Bounds on the lowest ²E′ and ⁴A₂′ levels of He₃H₂⁵⁺ (trigonal bipyramid, R = 0.8 bohr)

Three electrons move in the continuum around fixed nuclei: H(1) and H(2) are the poles of a trigonal bipyramid with every edge R, and He(1), He(2) and He(3) go round its equator, where R = 0.8. In atomic units Ĥ = h₁ + h₂ + h₃ + 1/r₁₂ + 1/r₁₃ + 1/r₂₃, with h = −∇²/2 − 1/r_H(1) − 1/r_H(2) − 2/r_He(1) − 2/r_He(2) − 2/r_He(3). Energies omit the nuclear repulsion, 6·2/0.8 + 3·4/0.8 + 1/1.3064 ≈ 30.765. The point group is D3h, with H(1) at (0, 0, 0.65) and He(1) at (0.46, 0, 0) and the others placed by symmetry. In each of the sectors ²E′ (transforming like x) and ⁴A₂′ (transforming like y(3x² − y²)), the levels are E₀ ≤ E₁ ≤ …, with each multiplet counted once. Enclose E₀.

Bounds are rounded outwards (lower ones and ρ down, upper ones up). Percentage gaps come from the printed numbers.

The simplest bound unites the centres. With the hydrogen-like g_A = −∇²/2 − 8/r_A, h = (1/8)g_H(1) + (1/8)g_H(2) + (1/4)g_He(1) + (1/4)g_He(2) + (1/4)g_He(3), so dropping the repulsion and filling each g's shells gives at least −72 for doublets (1s² 2s) and −48 for quartets (1s 2s 2p). The states of h below −1.65 are counted by the eigenvalues above 1 of its Birman–Schwinger kernel. Expanding that in 1925 Sturmians, with a bound on the rest, shows that eigenvalue number 30 is at most 0.938, so there are only 29: 6×a₁′ + 6×e′ + 4×a₂″ + 3×e″ + a₂′. Gaussian orbitals |i⟩ approximate those, and 2×a₁′ + e″ + e′ more allow for correlation. Bounds on their residuals prove h ≥ Σ eᵢ|i⟩⟨i| − 1.65(1 − P), where P projects on all 35. These are the main ones used below, with their radius about the centre of charge, their mean inverse distance from each kind of centre (which shows where they sit) and their e:

orbital | √⟨r²⟩ | ⟨1/r_H(1)⟩ | ⟨1/r_He(1)⟩ | e
1a₁′ | 0.599 | 1.42 | 1.87 | −10.625
1e′ | 0.849 | 1.09 | 1.57 | −6.711
1a₂″ | 0.932 | 1.53 | 1.17 | −6.267
2a₁′ | 1.42 | 0.87 | 0.91 | −4.435
2e′ | 1.5 | 0.75 | 0.90 | −3.523
1e″ | 1.5 | 0.82 | 0.80 | −3.408
3e′ | 1.9 | 0.61 | 0.72 | −3.089
4e′ | 2.5 | 0.51 | 0.50 | −2.013

Without repulsion a configuration has its bare energy, the sum of its e. Bazley's projection restores part of the repulsion: by Cauchy–Schwarz, 1/r₁₂ is at least the operator that is (Q r₁₂ Q)⁻¹ on a set Q of orbital pairs and 0 elsewhere. One use of it is to split Ĥ into pairs, as half the sum of hᵢ + hⱼ + 2/rᵢⱼ. Each term is then above −15.369 (³E′) as a triplet and −18.384 (¹A₁′) as a singlet. That gives (3/4)(−15.369 − 18.384) ≥ −25.315 for doublets, which have on average 3/2 pairs of each kind, and (3/2)(−15.369) ≥ −23.054 for quartets, whose three pairs are all triplets. With the three projected repulsions kept together, a state with an electron outside P is only known to lie above the other two electrons' bound plus that electron's −1.65. That is a ceiling on the bounds, at −19.781 − 1.65 = −21.431 for doublets and −16.339 − 1.65 = −17.989 for quartets. With all pairs in Q, the sectors with the lowest bounds are:

sector | lowest configuration | bare | configurations | E₀ ≥
²E′ | (1a₁′)² 1e′ | −10.625 − 10.625 − 6.711 = −27.961 | 2455 | −24.357
²A₂″ | (1a₁′)² 1a₂″ | −10.625 − 10.625 − 6.267 = −27.517 | 1260 | −24.046
²A₁′ | (1a₁′)² 2a₁′ | −10.625 − 10.625 − 4.435 = −25.685 | 1337 | −22.719
²E″ | (1a₁′)² 1e″ | −10.625 − 10.625 − 3.408 = −24.658 | 2308 | −21.813
²A₂′ | 1a₁′ (1e′)² | −10.625 − 6.711 − 6.711 = −24.047 | 1113 | ceiling
⁴A₂′ | 1a₁′ (1e′)² | −10.625 − 6.711 − 6.711 = −24.047 | 554 | −21.143
⁴E″ | 1a₁′ 1e′ 1a₂″ | −10.625 − 6.711 − 6.267 = −23.603 | 1084 | −20.766
⁴E′ | 1a₁′ 1e′ 2a₁′ | −10.625 − 6.711 − 4.435 = −21.771 | 1094 | −19.358
⁴A₂″ | 1a₁′ 1a₂″ 2a₁′ | −10.625 − 6.267 − 4.435 = −21.327 | 564 | −18.999
⁴A₁′ | 1a₁′ 1e′ 2e′ | −10.625 − 6.711 − 3.523 = −20.859 | 547 | −18.550

The next bare energies in ²E′ are (1a₁′)² 2e′ at −24.773, (1a₁′)² 3e′ at −24.339 and 1a₁′ (1e′)² at −24.047. The next bare energies in ⁴A₂′ are 1a₁′ 1e′ 2e′ at −20.859, 1a₁′ 1e′ 3e′ at −20.425 and 1a₁′ 1e′ 4e′ at −19.349. With Q limited to pairs of the lowest orbitals (19 s in all), the ceiling and the first two levels' bounds are:

orbitals | ²E′ ceiling | E₀ ≥ | E₁ ≥ | ⁴A₂′ ceiling | E₀ ≥ | E₁ ≥
3 | −21.565 | −24.634 | −23.439 | −18.543 | −21.336 | −19.939
4 | −21.549 | −24.618 | −23.423 | −18.065 | −21.336 | −19.939
5 | −21.512 | −24.565 | −23.386 | −18.049 | −21.307 | −19.923
8 | −21.509 | −24.533 | −22.949 | −18.038 | −21.278 | −19.478
13 | −21.495 | −24.483 | −21.996 | −18.022 | −21.228 | −18.596
18 | −21.486 | −24.467 | −21.983 | −18.017 | −21.219 | −18.587
29 | −21.480 | −24.446 | −21.959 | −18.011 | −21.199 | −18.559
31 | −21.439 | −24.393 | −21.917 | −17.997 | −21.178 | −18.545
35 | −21.431 | −24.357 | −21.889 | −17.989 | −21.143 | −18.519

For a normalized ψ of K symmetrized correlated Gaussians, λ = ⟨Ĥ⟩ is an upper bound and r = (Ĥ − λ)ψ is the residual. If λ < ρ ≤ E₁, then (Ĥ − E₀)(Ĥ − ρ) ≥ 0, which gives Temple's E₀ ≥ λ − ‖r‖²/(ρ − λ). Even with half its kinetic energy, h is certified to stay above −13.1. So with T the electrons' kinetic energy and any s > 0, Ĥ + c ≥ (T + s)/2 for c = 39.3 + s/2. Dividing the product by Ĥ + c discounts the residual's short wavelengths, and gives the weighted bound E₀ ≥ λ − μ(ρ + c)/(ρ − λ) for a certified μ ≥ 2⟨r|(T + s)⁻¹|r⟩. Both norms are rounded up far enough to cover the rounding of λ.

²E′ has ρ = −21.889, s = 5 and c = 41.8:

K | λ | ‖r‖² | μ | Temple's bound | weighted bound | seconds
1 | −23.583 | 28.2 | 0.904 | −40.3 | −34.209 | 0.1
2 | −23.931 | 21.7 | 0.381 | −34.6 | −27.647 | 0.3
4 | −24.030 | 15.2 | 0.208 | −31.13 | −25.965 | 0.7
8 | −24.095 | 12.0 | 0.0912 | −29.54 | −24.919 | 3.0
16 | −24.125 | 7.13 | 0.0345 | −27.32 | −24.433 | 8.3
32 | −24.1371 | 4.04 | 0.00996 | −25.94 | −24.2254 | 32
64 | −24.1403 | 2.12 | 0.00275 | −25.082 | −24.1647 | 100

In the last row ρ − λ = 2.2513, so the weighted bound subtracts 0.00275·19.911/2.2513 ≤ 0.0244.

⁴A₂′ has ρ = −18.519, s = 10 and c = 44.3:

K | λ | ‖r‖² | μ | Temple's bound | weighted bound | seconds
1 | −20.509 | 26.0 | 0.734 | −33.6 | −30.019 | 0.2
2 | −20.868 | 20.4 | 0.297 | −29.56 | −24.128 | 0.5
4 | −20.972 | 15.3 | 0.126 | −27.21 | −22.297 | 1.4
8 | −21.016 | 7.76 | 0.0440 | −24.13 | −21.471 | 3.7
16 | −21.034 | 4.99 | 0.0132 | −23.02 | −21.170 | 9.6
32 | −21.0394 | 2.75 | 0.00337 | −22.14 | −21.0739 | 30
64 | −21.04065 | 1.30 | 0.000680 | −21.557 | −21.04761 | 120

In the last row ρ − λ = 2.52165, so the weighted bound subtracts 0.000680·25.781/2.52165 ≤ 0.00696.

Here are the lower bounds together. In brackets is each one's gap to the best upper bound, relative to the ionization energy (the ion's ground energy, from a separate trial function, less this level's upper bound: −19.672 + 24.140 = 4.468 for ²E′) and the mean electron repulsion (2.887 for ⁴A₂′).

method | ²E′ | ⁴A₂′
united centres | −72 (1071%) | −48 (934%)
bare | −27.961 (86%) | −24.047 (104%)
pairs | −25.315 (26%) | −23.054 (70%)
Bazley, 35 orbitals | −24.357 (4.9%) | −21.143 (3.5%)
Temple | −25.082 (21%) | −21.557 (18%)
weighted | −24.1647 (0.55%) | −21.04761 (0.24%)
E₀ ∈ | [−24.1647, −24.1403] | [−21.04761, −21.04065]

⁴A₂′ − ²E′ is in [3.09269, 3.12405], and the first row whose bound on ⁴A₂′ proves that order is "bare". Adding at least 30.765 for the centres puts ²E′ above 6.600, at least 12.600 above separated ground-state He⁺ + He⁺ + He⁺ + H⁺ + H⁺ (−2 − 2 − 2 = −6). Adding at least 30.765 for the centres puts ⁴A₂′ above 9.717, at least 15.717 above separated ground-state He⁺ + He⁺ + He⁺ + H⁺ + H⁺. The lowest doublet is ²E′, as the same methods give ²A₂″ ≥ −24.046, ²A₁′ ≥ −22.719, ²E″ ≥ −21.813 and at least −21.431 in every other sector. The lowest quartet is ⁴A₂′, as the same methods give ⁴E″ ≥ −20.766, ⁴E′ ≥ −19.358, ⁴A₂″ ≥ −18.999 and at least −18.550 in every other sector. The last trial functions have these means, which are not bounds (Σ runs over the electrons or their pairs, and equivalent centres are averaged):

state | kinetic energy | r₁₂ | Σ1/rᵢⱼ | Σ1/r_H(1) | Σ1/r_He(1)
²E′ | 10.143 | 1.04 | 3.596 | 3.821 | 5.040
⁴A₂′ | 11.762 | 1.20 | 2.887 | 3.496 | 4.783